Two electrons in BeH₄⁶⁺, with neighbouring nuclei 0.4 bohr apart

Nuclei of charges 4, 1, 1, 1 and 1 are fixed with the last four 0.4 bohr from the first, in tetrahedral directions. In atomic units and in the continuum, an electron has h = −∇²/2 − Σ Zₖ/rₖ. Bound the lowest level E of H = h₁ + h₂ + 1/r₁₂.

Final and intermediate bounds are rounded outwards (lower ones down, upper ones up). Gaps come from the printed bounds.

1. The united atom. Sharing the kinetic energy and the repulsion as 1/2, 1/8, 1/8, 1/8, 1/8 makes H an average of ions of charge 8. Their bare ground state has ⟨r₁₂⟩ = 35/128, so Bazley's projection gives E ≥ −64 + min(128/35, 24) = −2112/35 ≥ −60.35.

2. The two lowest levels e₁ and e₂ of h. With K = (κ² − ∇²)/2, each 1/rₖ is K/κ on e^(−κrₖ) and at most K/(2κ) on its K-orthogonal complement (Coulomb Sturmians). In K's inner product their normalized overlap is S = (1 + κd)e^(−κd) at distance d. So h's nth level is at least −κ²/2 if Σ Zₖ + λₙ ≤ 2κ, where λₙ is the nth largest eigenvalue of SₖₗZₗ.
At κ = 6.22, S is at most 0.2898 (d = 0.4) and 0.0871 (d = 0.4√(8/3)), and λ₁ is at most the largest row sum with the weights 1, 0.37, 0.37, 0.37, 0.37:
nucleus 1: 4 + 1.48·0.2898 ≤ 4.429
nuclei 2, 3, 4 and 5: 1 + (4·0.2898 + 1.11·0.0871)/0.37 ≤ 4.395
As 8 + 4.429 ≤ 2·6.22, e₁ ≥ −6.22²/2 ≥ −19.35.
At κ = 4.78, S, rounded up by less than 0.001, is 0.431 and 0.182, and by interlacing λ₂ is at most the largest absolute row sum after removing nucleus 1:
nuclei 2, 3, 4 and 5: 1 + 3·0.182 = 1.546
As 8 + 1.546 ≤ 2·4.78, e₂ ≥ −11.43. Without repulsion, E ≥ −2·19.35 = −38.7.

3. Projecting on the unknown orbital. With Δ = e₂ − e₁, the dipole sum rule limits each coordinate's variance in h's ground state to 1/(2Δ), so ⟨r₁₂⟩ ≤ √(3/Δ) for two electrons in it. Bazley's bound 2e₁ + min(√(Δ/3), Δ) rises with both levels, so their lower bounds may stand in.
E ≥ −2·19.35 + min(√(7.92/3), 7.92) ≥ −37.08.

4. A trial state. Put both electrons in (2 + s)e^(−s) at nucleus 1, with s = 5.8r. Its kinetic energy is (7/26)·5.8², its self-repulsion is (20405/43264)·5.8, and its potential is 5.8·v(s), with v = 1/s − (1/s + 33/26 + 7s/13 + s²/13)e^(−2s).
Charge 4 at the centre: v = 19/26.
Charge 4 at distance 0.4: s = 2.32 and v ≥ 0.39855.
So E ≤ (7/13)·5.8² − 11.6·(4·(19/26) + 4·0.39855) + (20405/43264)·5.8 ≤ −31.55.

Result: −37.08 ≤ E ≤ −31.55. Relative to the trial state's total binding, 31.55, the gaps are 91.3% (united atom), 22.7% (no repulsion) and 17.5% (sum rule). A Gaussian basis gives e₁ ≈ −17.22 and e₂ ≈ −7.35 (uncertified), with which step 3 would give −32.63. Every triplet lies above −19.35 − 11.43 = −30.78, so at least 0.77 above E.

Second case. Nuclei of charges 4, 1, 1, 1 and 1 are fixed with the last four 0.6 bohr from the first, in tetrahedral directions.

1. The united atom. As in the last case.

2. The two lowest levels e₁ and e₂ of h.
At κ = 6.06, S is at most 0.1222 (d = 0.6) and 0.0184 (d = 0.6√(8/3)), and λ₁ is at most the largest row sum with the weights 1, 0.16, 0.16, 0.16, 0.16:
nucleus 1: 4 + 0.64·0.1222 ≤ 4.079
nuclei 2, 3, 4 and 5: 1 + (4·0.1222 + 0.48·0.0184)/0.16 ≤ 4.111
As 8 + 4.111 ≤ 2·6.06, e₁ ≥ −6.06²/2 ≥ −18.37.
At κ = 4.60, S, rounded up by less than 0.001, is 0.238 and 0.061, and by interlacing λ₂ is at most the largest absolute row sum after removing nucleus 1:
nuclei 2, 3, 4 and 5: 1 + 3·0.061 = 1.183
As 8 + 1.183 ≤ 2·4.60, e₂ ≥ −10.58. Without repulsion, E ≥ −2·18.37 = −36.74.

3. Projecting on the unknown orbital.
E ≥ −2·18.37 + min(√(7.79/3), 7.79) ≥ −35.13.

4. A trial state. Put both electrons in e^(−s) at nucleus 1, with s = 4r. Its kinetic energy is (1/2)·4², its self-repulsion is (5/8)·4, and its potential is 4·v(s), with v = 1/s − (1/s + 1)e^(−2s).
Charge 4 at the centre: v = 1.
Charge 4 at distance 0.6: s = 2.4 and v ≥ 0.40500.
So E ≤ 4² − 8·(4 + 4·0.40500) + (5/8)·4 = −26.46.

Result: −35.13 ≤ E ≤ −26.46. Relative to the trial state's total binding, 26.46, the gaps are 128% (united atom), 38.9% (no repulsion) and 32.8% (sum rule). A Gaussian basis gives e₁ ≈ −14.54 and e₂ ≈ −6.70 (uncertified), with which step 3 would give −27.46.